A moment hierarchy for Cr₁₇ as a pair of 8-rings joined through a linking site

All 17 sites are Cr³⁺ (s = 3/2). H = Σ J Sᵢ·Sⱼ over 18 bonds (model values, cm⁻¹):
J = 10 on 1–2, 1–8, 2–3, 3–4, 4–5, 5–6, 6–7, 7–8, 9–10, 9–16, 10–11, 11–12, 12–13, 13–14, 14–15, 15–16
J = 4 on 1–17, 9–17
It has 1.7×10¹⁰ states and 8 site symmetries. Enclose its ground-state energy E₀.

Bounds are rounded outwards (lower ones down, upper ones up). Gaps and percentages come from the printed bounds.

Luttinger–Tisza. As a matrix, J + diag(μ) ⪰ 0 for μ = 24 on {1,9}, 20 on {2…8,10…16} and 8 on {17}. Then H + ½Σ μSᵢ² is a sum of squares, and E₀ ≥ −½Σ μ s(s+1) = −½(2×24×3.75 + 14×20×3.75 + 8×3.75) ≥ −630.00. With s² instead, unentangled states have ⟨H⟩ ≥ −378.00.

Or split H into solvable pieces and their symmetry images, and add up the minima. S(A) sums the spins on the sites A:
  4 S₁·S(2,8,17) ≥ −4×(3/2)×(9/2 + 1) = −33; likewise S₉·S(10,16,17)
  6 S₁·S(2,8) ≥ −6×(3/2)×(3 + 1) = −36; likewise S₉·S(10,16)
  10 S₃·S(2,4) ≥ −10×(3/2)×(3 + 1) = −60; likewise S₇·S(6,8), S₁₁·S(10,12) and S₁₅·S(14,16)
  10 S₅·S(4,6) ≥ −10×(3/2)×(3 + 1) = −60; likewise S₁₃·S(12,14)
Pairs in several pieces get their full J: 6 + 4 = 10 on 1–2 (and pairs equivalent by symmetry). So E₀ ≥ −2×33 − 2×36 − 4×60 − 2×60 = −498. Luttinger–Tisza's optimum would make 10 S₃·S(2,4) ≈ −75, below its minimum.

Matrix-product states of spin 3/2 keeping 10, 30, 100 and 300 multiplets (4 s) certify E₀ ≤ −469.50, −470.34, −470.36 and −470.36. From below, minimize ⟨H⟩ over moments that obey ⟨O†O⟩ ≥ 0 for O in a growing span of operators, and two commutator conditions that any ground state meets. Quadratics are Sᵢ·Sⱼ, Sᵢ×Sⱼ and the symmetric traceless tensors SᵢᵃSⱼᵇ (also with i = j). Gaps are relative to the best trial energy, −470.36:
  the identity and the 17 spins, which is Luttinger–Tisza with the best μ (36 moments, <0.1 s): E₀ ≥ −630.00, gap 34%
  + quadratics on the 18 bonds (220 moments, <0.1 s): E₀ ≥ −479.99, gap 2.0%
  + quadratics on 39 pairs within distance 2 (556 moments, 0.3 s): E₀ ≥ −476.68, gap 1.3%
  + quadratics on all 136 pairs (1690 moments, 5 s): E₀ ≥ −473.90, gap 0.75%
  + ⟨[H, Sᵢ·Sⱼ×Sₖ]⟩ = 0 (1690 moments, 5 s): E₀ ≥ −473.60, gap 0.69%
  + ⟨[O†, [H, O]]⟩ ≥ 0 (1690 moments, 10 s): E₀ ≥ −473.00, gap 0.56%
  + Sᵢ(Sⱼ·Sₖ) and Sᵢ·Sⱼ×Sₖ on connected sites (2634 moments, 17 s): E₀ ≥ −471.05, gap 0.15%
So −27.709 ≤ E₀/17 ≤ −27.668. Entanglement gains at least −378 + 470.36 = 92.36 cm⁻¹, and the enclosure's width, 0.69, is 0.75% of that.

The quadratics gain 156.1 in reaching −473.90. That bound falls to −482.85 (6% of the gain lost) without Sᵢ·Sⱼ, falls to −553.32 (51% of the gain lost) without Sᵢ×Sⱼ and falls to −474.12 (under 1% of the gain lost) without the tensors.

Uncertified mean ⟨Sᵢ·Sⱼ⟩ in the last relaxation (trial state in brackets), for 33 of the 136 pairs:
  distance 1: −2.76 (−2.75) on 4 pairs like 1–2, −2.17 (−2.18) on 2 pairs like 1–17, −2.88 (−2.88) on 4 pairs like 2–3, −2.85 (−2.84) on 4 pairs like 3–4, −2.86 (−2.85) on 4 pairs like 4–5
  distance 2: 1.94 (1.95) on 4 pairs like 1–3, 1.18 (1.20) on 1–9
  distance 3: −1.76 (−1.78) on 4 pairs like 1–4
  distance 4: 1.68 (1.69) on 2 pairs like 1–5
  distance 5: −0.92 (−0.95) on 4 pairs like 1–12
The pieces' gap of 5.9% arises as the trial state's unrounded correlations give 4 S₁·S(2,8,17) ≈ −30.7 against −33, 6 S₁·S(2,8) ≈ −33.0 against −36, 10 S₃·S(2,4) ≈ −57.2 against −60 and 10 S₅·S(4,6) ≈ −57.1 against −60.

With ⟨H⟩ at most the trial energy, quadratics and commutators certify that in any ground state ⟨Sᵢ·Sⱼ⟩, averaged over the 2 pairs like 1–17, is in [−2.5, −1.57], out of [−3.75, 2.25]. Likewise 1.8 ≤ S(S+1) ≤ 6.4, so the total spin is 3/2. As no loop is frustrated, Lieb–Mattis agrees.